80 spins with all-to-all anisotropic exchange: bounds from sums of squares

80 spins ½ in a fully symmetric state have ferromagnetic couplings along x and ferromagnetic ones along y, in a field (0, 0, 200). On the 81 states of S = 40, with [S_x, S_y] = iS_z,
H = −S_x² − 2 S_y² − 200 S_z.
Bound the lowest eigenvalue E.

Bounds are rounded outwards (lower ones down, upper ones up). Gaps and percentages come from the printed numbers, unless stated otherwise.

A coherent state along the unit vector n has ⟨S_x²⟩ = 1580 n_x² + 20, so ⟨H⟩ = −1580 n_x² − 3160 n_y² − 8000 n_z − 60. At n = (0, 0, 1), E ≤ −8060.00. At the unrounded minimum the curvatures of ⟨H⟩/S are 42.00 and 121.0, so harmonic fluctuations would lower its −8060.000 by (√121.0 − √42.00)²/4, to −8065.106 (uncertified). With m the projection on the unrounded best n, the states m = 39 and 38 lie 81.5 and 166 above m = 40, and |⟨40|H|38⟩| ≈ 28.1. Mixing m ≥ 38 gives E ≤ −8064.629, m ≥ 36 gives E ≤ −8064.997 and m ≥ 32 gives E ≤ −8065.022.

Berezin–Lieb. H is an integral over coherent-state projectors, which resolve the identity, of a function found by S_x → 41 n_x and S_x² → 41·41.5 n_x² − 20.5. So E is at least that function's minimum on the sphere. The function is −1701.5 n_x² − 3403 n_y² − 8200 n_z + 61.5. Adding 4100.615 (n² − 1) and completing squares, E ≥ 61.5 − 4100.615 − 4100²/4100.615 ≥ −8138.51.

Real squares. Adding 2.47 times the Casimir S_x² + S_y² + S_z² = 1640 gives H + 4050.8 = 1.47 S_x² + 0.47 S_y² + 2.47 S_z² − 200 S_z. Completing each square, E ≥ −4050.8 − 100²/2.47 ≥ −8099.39. Equality would need the sharp values S_x = 0, S_y = 0 and S_z ≈ 40.5, against ΔS_x ΔS_y ≥ |⟨S_z⟩|/2 ≈ 20.25.

Complex squares are positive too, and bring in the commutators:
A = 1.495 S_x + 0.86 iS_y, A†A = 2.235025 S_x² + 0.7396 S_y² − 1.2857 S_z,
B = 2.495 S_z − 99.57, B†B = 6.225025 S_z² − 496.8543 S_z + 9914.1849.
With 2.495 times the Casimir,
H + 4091.8 = 1.495 S_x² + 0.495 S_y² + 2.495 S_z² − 200 S_z = A†A/1.495 + B†B/2.495 + r S_y² − 99.57²/2.495,
where r = 0.495 − 0.86²/1.495 ≈ 0.00028 > 0. So E ≥ −4091.8 − 99.57²/2.495 ≥ −8065.43.

Diagonalization gives E ≤ −8065.02237, which is about 5.02 below the best coherent state's −8060.000. Gaps are shares of that 5.02. The ground state's unrounded moments give ⟨A†A/1.495⟩ ≈ 0.034, ⟨B†B/2.495⟩ ≈ 0.36 and ⟨r S_y²⟩ ≈ 0.0095. The harmonic estimate is too low by 1.7%. The best sums of squares of polynomials of degree d in the spin give these bounds, beside the (uncertified) moments of their dual solutions. Each row has its own certificate, which isn't printed, so d = 1 can beat the rounded squares above.
d | operators | E ≥ | gap | ⟨S_x²⟩ | ⟨S_y²⟩ | ⟨S_z²⟩ | ⟨S_z⟩ | time
1 | 4 | −8065.41080 | 7.7% | 11.48 | 34.71 | 1593.81 | 39.92 | 30 ms
2 | 9 | −8065.02239 | 0.00040% | 11.99 | 33.25 | 1594.76 | 39.93 | 80 ms
exact | – | −8065.02238 | – | 11.99 | 33.24 | 1594.76 | 39.93 | –

For other spins, with the linear terms multiplied by S/40, the energy, that scale and each method's gap are below. The row S = 40 uses the figures above, and the others unrounded ones.
S | E ≤ | scale | Berezin–Lieb | real squares | d = 1 | d = 2
10 | −516.05 | 1.06 | 1646% | 787% | 31% | ≤0.01%
20 | −2032.36 | 2.37 | 1528% | 720% | 15% | ≤0.01%
40 | −8065.02 | 5.02 | 1464% | 685% | 7.7% | 0.00040%
80 | −32130.36 | 10.4 | 1429% | 666% | 3.9% | ≤0.01%